Casimir bounds for a Heisenberg magnet on a graph of six sites and nine bonds

Site i has spin sᵢ and spin vector Sᵢ (ħ = 1). Enclose the lowest eigenvalue E₀ of
  H = S₁·S₂ + 3S₁·S₃ + 3S₂·S₃ + 2S₂·S₄ + 3S₃·S₄ + S₃·S₅ + 3S₃·S₆ + S₄·S₅ + 2S₄·S₆, with all spins 1/2

Bounds are rounded outwards (lower ones down, upper ones up). Percentages come from the rounded numbers as printed.

Giving each term its own lowest eigenvalue, E₀ ≥ −57/4. Larger blocks can do better, and the addition of angular momenta solves some of them.

If the spins of two groups of sites add up to p ≥ q, the scalar product of their spin vectors is at least −q(p + 1). Allowing stars (a site with some of its neighbours), write H as the sum of the left sides in
  (1/2)S₁·(S₂ + S₃) ≥ −(1/2)·(1/2)·2 = −1/2
  (1/2)S₂·(S₁ + S₃ + S₄) ≥ −(1/2)·(1/2)·(5/2) = −5/8
  (3/2)S₃·(S₁ + S₂ + S₄ + S₆) ≥ −(3/2)·(1/2)·3 = −9/4
  S₃·(S₁ + S₂ + S₄ + S₅ + S₆) ≥ −(1/2)·(7/2) = −7/4
  (1/2)S₄·(S₂ + S₆) ≥ −1/2
  (1/2)S₄·(S₂ + S₅ + S₆) ≥ −5/8
  (1/2)S₄·(S₂ + S₃ + S₅ + S₆) ≥ −(1/2)·(1/2)·3 = −3/4
  (1/2)S₆·(S₃ + S₄) ≥ −1/2
The shared terms add up: 1/2 + 1/2 = 1 for S₁·S₂, S₄·S₅; 1/2 + 3/2 + 1 = 3 for S₁·S₃, S₂·S₃; 1/2 + 1/2 + 1/2 + 1/2 = 2 for S₂·S₄, S₄·S₆; 3/2 + 1 + 1/2 = 3 for S₃·S₄, S₃·S₆. So E₀ ≥ −15/2 = −7.5.

Over all pairs of a group with total spin S, Σ Sᵢ·Sⱼ = [S(S+1) − Σ sᵢ(sᵢ+1)]/2. Allowing fully connected groups, write H as the sum of the left sides in
  (1/3)S₁·S₃ ≥ −(1/3)·(1/2)·(3/2) = −1/4
  S₃·(S₁ + S₆) ≥ −(1/2)·2 = −1
  (2/3)S₃·(S₁ + S₂ + S₅ + S₆) ≥ −(2/3)·(1/2)·3 = −1
  (2/3)S₄·(S₂ + S₅ + S₆) ≥ −(2/3)·(1/2)·(5/2) = −5/6
  S₁·S₂ + S₁·S₃ + S₂·S₃ ≥ (3/4 − 3·(3/4))/2 = −3/4
  (4/3)[S₂·S₃ + S₂·S₄ + S₃·S₄] ≥ (4/3)(3/4 − 3·(3/4))/2 = −1
  (1/3)[S₃·S₄ + S₃·S₅ + S₄·S₅] ≥ (1/3)(3/4 − 3·(3/4))/2 = −1/4
  (4/3)[S₃·S₄ + S₃·S₆ + S₄·S₆] ≥ −1
Here 1/3 + 1 + 2/3 + 1 = 3 for S₁·S₃; 1 + 2/3 + 4/3 = 3 for S₃·S₆; 2/3 + 1 + 4/3 = 3 for S₂·S₃; 2/3 + 1/3 = 1 for S₃·S₅, S₄·S₅; 2/3 + 4/3 = 2 for S₂·S₄, S₄·S₆; 4/3 + 1/3 + 4/3 = 3 for S₃·S₄. So E₀ ≥ −73/12 ≥ −6.0834. Allowing bipartite blocks (two groups with every bond between them) gains nothing.

For an upper bound, take the state with
  S₁ + S₆ (spin 1) and S₃ coupled to spin 1/2 up, with scalar product −1 and ⟨S₁ᶻ⟩ = ⟨S₆ᶻ⟩ = 1/3, ⟨S₃ᶻ⟩ = −1/6
  S₂ + S₅ (spin 1) and S₄ coupled to spin 1/2 up, with scalar product −1 and ⟨S₂ᶻ⟩ = ⟨S₅ᶻ⟩ = 1/3, ⟨S₄ᶻ⟩ = −1/6
In a group of sites at its largest spin p, Sᵢ acts as sᵢ/p times the group's spin, and an inner bond gives sᵢsⱼ. The moments follow from a rule: if spins p and q are coupled to total spin S with Sᶻ = S, the first has the mean z component [S(S+1) + p(p+1) − q(q+1)]/(2S + 2). A bond between separate factors of the state gives ⟨Sᵢᶻ⟩⟨Sⱼᶻ⟩. This gives ⟨H⟩ = (1/3)·(1/3) + 3·(−1/2) + 3·(1/3)·(−1/6) + 2·(−1/2) + 3·(−1/6)·(−1/6) + (−1/6)·(1/3) + 3·(−1/2) − 1/2 + 2·(−1/6)·(1/3) = −167/36 ≤ −4.6388.

Hence −6.0834 ≤ E₀ ≤ −4.6388, a gap of 31% of the trial energy's depth below the spectrum's mean (at 0). Numerically (uncertified) E₀ ≈ −5.1680, so the lower bound has 63% of the slack.